Bazley's bounds for two particles on a sphere, with van der Waals repulsion

Two spin-½ fermions on the surface of a sphere in ℝ³ have H = −½(∇₁² + ∇₂²) + V, with V = 2/r⁶ along the chord r, for unit radius. E is the second level of symmetry ¹P°, whose states are functions of r times z₁ + z₂.

Bounds are rounded outwards (lower ones down, upper ones up). Gaps come from the printed numbers.

Write the state as f(r) times the free state with orbital momenta 0 and 1. On f, H = 1 + K + V, and means ⟨…⟩ have the weight r(4 − r²) on [0, 2]. Here Krᵏ = ¼k(k + 4) rᵏ − k² rᵏ⁻², so Kr² = −4 + 3r². ⟨Krᵏ⟩ = 0 gives ⟨r²⟩ = 4/3, ⟨r⁴⟩ = 8/3, ⟨r⁶⟩ = 32/5, ⟨r⁸⟩ = 256/15 and ⟨r¹⁰⟩ = 1024/21.

K has eigenfunctions f₀ = 1 and f₁ = 1 − (3/4)r², at 0 and 3, and ⟨f₁²⟩ = ⟨1 − (3/2)r² + (9/16)r⁴⟩ = 1 − 2 + 3/2 = 1/2. If P projects on the first n, Schwarz's inequality gives Bazley's V ≥ P(PV⁻¹P)⁻¹P. K plus this smaller operator is an n × n matrix with all other levels untouched, so its levels are lower bounds. V⁻¹ = r⁶/2 needs
⟨f₀|r⁶|f₀⟩ = ⟨r⁶⟩ = 32/5
⟨f₀|r⁶|f₁⟩ = ⟨r⁶ − (3/4)r⁸⟩ = 32/5 − 64/5 = −32/5
⟨f₁|r⁶|f₁⟩ = ⟨r⁶ − (3/2)r⁸ + (9/16)r¹⁰⟩ = 32/5 − 128/5 + 192/7 = 288/35.
Normalized, V⁻¹ ≈ [[3.200, −4.525], [−4.525, 8.229]], which is inverted before rounding.
For n = 2, inverting and adding K gives [[1.4063, 0.7734], [0.7734, 3.5469]], with second eigenvalue 2.4766 + √(1.0703² + 0.7734²) ≈ 3.797 < 8, so E − 1 ≥ 3.797.

Against the weight's r, ⟨r⁻⁶⟩ diverges, so first-order theory gives no upper bound. Here are the bounds on E − 1, with gaps relative to V's shift of this level, about 4.19.
n | lower | below the final upper bound
2 | 3.797 | 81%
3 | 6.686 | 12%
4 | 6.932 | 6.2%
8 | 7.152 | 0.93%
16 | 7.19019 | 0.015%
32 | 7.1908345 | 6.0×10⁻⁵%
Inner projections and Rayleigh–Ritz on 24 powers of r, odd ones included and the trial ones starting at r³ (0.28 s), give 7.1908348 ≤ E − 1 ≤ 7.1908370. Altogether 8.1908348 ≤ E ≤ 8.1908370.